Two spinless fermions in a double well, in one dimension

Two spinless fermions (ħ = m = 1) move in the continuum on the whole line, in the potential v(x) = −4 exp(−(x + 1.25)²/0.5625) − 4 exp(−(x − 1.25)²/0.5625). They have the Gaussian repulsion w(r) = 0.5 exp(−4r²). E is the lowest level, and E′ the second level.

Bounds, including those on v, orbital energies and Onsager's cost, are rounded outwards (lower ones down, upper ones up). Gaps come from the printed numbers.

Cutting the line at ±11 with Neumann conditions can only lower E, and v ≥ −0.001 outside. With one or two particles out there, their repulsion dropped and the rest bounded as below, the energy is at least −2.514 − 0.001 = −2.515 or −2 × 0.001 = −0.002. So a lower bound for |x| < 11 holds on the whole line, up to −2.515.

Inside the cuts, orbitals 1 to 4 have energies of at least −2.513797, −2.394502, −0.396306, −0.011403. Dropping w gives E ≥ −2.513797 − 2.394502 = −4.908299.

Onsager: w is positive definite, so the two particles with countercharges 0.6 and 0.6 at −1.25 and 1.25 have energy ≥ 0, self-terms included. In place of their repulsion, v gains 0.6w(|x + 1.25|) + 0.6w(|x − 1.25|), at a cost of ½(2 + 0.6² + 0.6²)w(0) + 0.36w(2.5) ≤ 0.681. The new levels inside the cuts give E ≥ −2.335 − 2.203 − 0.681 = −5.219, worse than dropping w.

A preliminary trial state gives E ≤ −4.9. Bazley's inequality w ≥ P[P(w + c)⁻¹P]⁻¹P − c holds for any projection P and shift c > 0. If P keeps the orbital products with energy under the cutoff −4.9 + c, all others stay at or above −4.9, and a finite matrix gives the bound. For the orbitals (1,2) alone, ⟨w⟩ ≈ 0.12149 − 0.12054 ≈ 0.00095 would become 1/0.49978 − 2 ≈ 0.00088 at c = 2. The cutoff −2.9 keeps (1,2) and (1,3), where 1/(w + 2) ≈ [[0.500, 0], [0, 0.495]]. From unrounded entries and orbital energies, H becomes [[−4.9074, 0], [0, −2.8903]], which gives −4.908. The best trial state's main configurations in the first eight orbitals have these uncertified weights.
orbitals | energy | in that matrix's lowest state | in the best trial state
(1,2) | −2.513797 − 2.394502 = −4.908299 | 1.0000 | 1.0000
all others | – | under 0.0005 | under 0.0005

Rayleigh–Ritz with walls at ±11 gives upper bounds, and gaps are relative to w's effect, 0.000935.
c | cutoff | Neumann states | lower | upper | gap | time
2 | −2.9 | 2 | −4.907416 | −4.907348 | 7.3% | 30 ms
3 | −1.9 | 17 | −4.907397 | −4.907355 | 4.5% | 40 ms
5 | 0.1 | 42 | −4.907382 | −4.907358 | 2.6% | 40 ms
10 | 5.1 | 236 | −4.9073720 | −4.9073638 | 0.88% | 0.11 s
Neumann cuts at ±2 give −5.597 inside and −4.307 outside, and walls there give −4.137. Neumann cuts at ±3 give −4.921 inside and −2.538 outside, and walls there give −4.894. Altogether −4.9073720 ≤ E ≤ −4.9073638.

The same method encloses the other states.
state | bound without w (inside the cuts) | main orbitals and weight | lower | upper | minus E
second level | −2.910103 | (1,3), over 99% | −2.8897307 | −2.8897206 | [2.0176331, 2.0176514]
third level | −2.790808 | (2,3), over 99% | −2.766817 | −2.766805 | [2.1405468, 2.1405670]

Other repulsions give:
w | E | E′ − E
0.05 exp(−4r²) | [−4.90821, −4.90820] | [2.00023, 2.00025]
0.125 exp(−4r²) | [−4.90807, −4.90806] | [2.00326, 2.00328]
0.25 exp(−4r²) | [−4.90783, −4.90782] | [2.00817, 2.00821]
0.75 exp(−4r²) | [−4.90693, −4.90691] | [2.02651, 2.02668]